13 repelling beads joined by 18 springs

Classical beads a to m move in three dimensions. Each of the springs ab, al, am, bc, cd, ci, de, dj, ef, fg, fm, gh, gm, hi, ij, jk, kl, lm has the energy r²/2, and each of the 78 pairs of beads adds 1/r², r being their distance. Springs can cross. Enclose the lowest energy E₀.

Bounds are rounded outwards (lower ones down, upper ones up), the best c down, and energies in other dimensions up. Unless stated otherwise, gaps come from the printed bounds.

For any w > 0, 1/r² ≥ m(w) − wr²/2 with m = √(2w), and equality at w = 2/r⁴. Giving each pair a weight w leaves Σ m(w) plus a quadratic form in the positions, with the matrix Ω = L − L(w), where L is the springs' graph Laplacian and L(w) that of the weights. So Ω ⪰ 0 proves E₀ ≥ Σ m(w).

Equal weights. The degrees are 3, 2, 3, 3, 2, 3, 3, 2, 3, 3, 2, 3, 4, and det(λ − L) = λ(λ³ − 9λ² + 22λ − 13)²(λ³ − 9λ² + 24λ − 17)². Its lowest nonzero root, 0.8716, must cover the eigenvalue 13w of L(w), so w = 0.06704 (rounded down) and E₀ ≥ 28.56.

Paths. There are 18, 26, 34 pairs at graph distances D = 1, 2, 3. Try w = c/D⁴. By Cauchy–Schwarz a pair's r² is at most D times the sum of r² along a shortest path, so it loads each spring there by c/D³, shared equally among such paths. The loads, divided by c, are
ab bc de ef gh hi jk kl: 1 + 3/8 + 7/27 = 1.6343
am cd ci dj fm gm ij lm: 1 + 3/8 + 5/27 = 1.5602
al fg: 1 + 2/8 + 3/27 = 1.3611
Loads up to 1 keep Ω ⪰ 0, so c ≈ 0.6119. The unrounded c gives m ≈ 1.1063, 0.2766, 0.1229 and E₀ ≥ 31.28. Testing Ω directly allows c = 0.7083, for 33.65.

Free weights. E is convex in the Gram matrix of the beads, so its minimum in 12 dimensions is easy to find, and its unrounded distances give the best w, here rounded down.
pairs | D | r | w | m | r in 3D
ab ef gh kl | 1 | 1.430 | 0.478 | 0.9778 | 1.37–1.50
al fg | 1 | 1.303 | 0.693 | 1.1773 | 1.27
am fm gm lm | 1 | 1.379 | 0.552 | 1.0507 | 1.36–1.46
bc de hi jk | 1 | 1.444 | 0.46 | 0.9592 | 1.43–1.52
cd ci dj ij | 1 | 1.421 | 0.489 | 0.9889 | 1.21–1.71
ac df gi jl | 2 | 2.421 | 0.0582 | 0.3412 | 2.21–2.61
af ag fl gl | 2 | 2.478 | 0.053 | 0.3256 | 2.44–2.73
ak bl eg fh | 2 | 2.393 | 0.0609 | 0.3490 | 2.14–2.46
bd bi ce ch dk ej hj ik | 2 | 2.460 | 0.0545 | 0.3302 | 1.92–2.88
bm em hm km | 2 | 2.433 | 0.057 | 0.3376 | 2.30–2.64
cj di | 2 | 1.824 | 0.18 | 0.6000 | 1.58
ad ai cf cg dl fj gj il | 3 | 2.903 | 0.0281 | 0.2371 | 2.39–3.31
ae ah bf bg el fk gk hl | 3 | 3.040 | 0.0234 | 0.2163 | 2.74–3.46
aj cl dg fi | 3 | 2.870 | 0.0294 | 0.2425 | 2.34–3.19
be bh ek hk | 3 | 3.068 | 0.0225 | 0.2121 | 2.81–3.78
bj ck dh ei | 3 | 2.691 | 0.0381 | 0.2760 | 2.13–2.76
bk eh | 3 | 2.827 | 0.0312 | 0.2498 | 2.56
cm dm im jm | 3 | 2.813 | 0.0319 | 0.2526 | 2.41–3.13
Ω has the diagonal 0.92, 0.674, 1.059, 1.059, 0.674, 0.92, 0.92, 0.674, 1.059, 1.059, 0.674, 0.92, 1.436, and exact elimination finds only the positive pivots 0.920, 0.378, 0.375, 0.579, 0.316, 0.235, 0.629, 0.08, 0.01, 0.02, 0.009, 0.007. So E₀ ≥ 35.57. Weights of 14 digits (0.02 s) give 35.60, and with the best of 150 descents in 3D,
35.60 ≤ E₀ ≤ 36.60.

Relative to the upper bound, the gap is 22% with equal weights, 15% with paths, 8.1% with the best c and 2.7% with free weights. The relaxed optimum spans 4 dimensions (numerically), with Σx² = 12.4, 11.1, 6.51, 6.51 along its principal axes. The trial has Σx² = 14.2, 13.8, 9.61. Of the gap, from unrounded values, 18.9% is the quadratic form Ω, and the tangents lose 81.1%, led by the rows of cd (20.7%), bd (14.5%) and ad (6.8%). The best energies found in 1D (77.13) and in 2D (41.42) obey the same bound.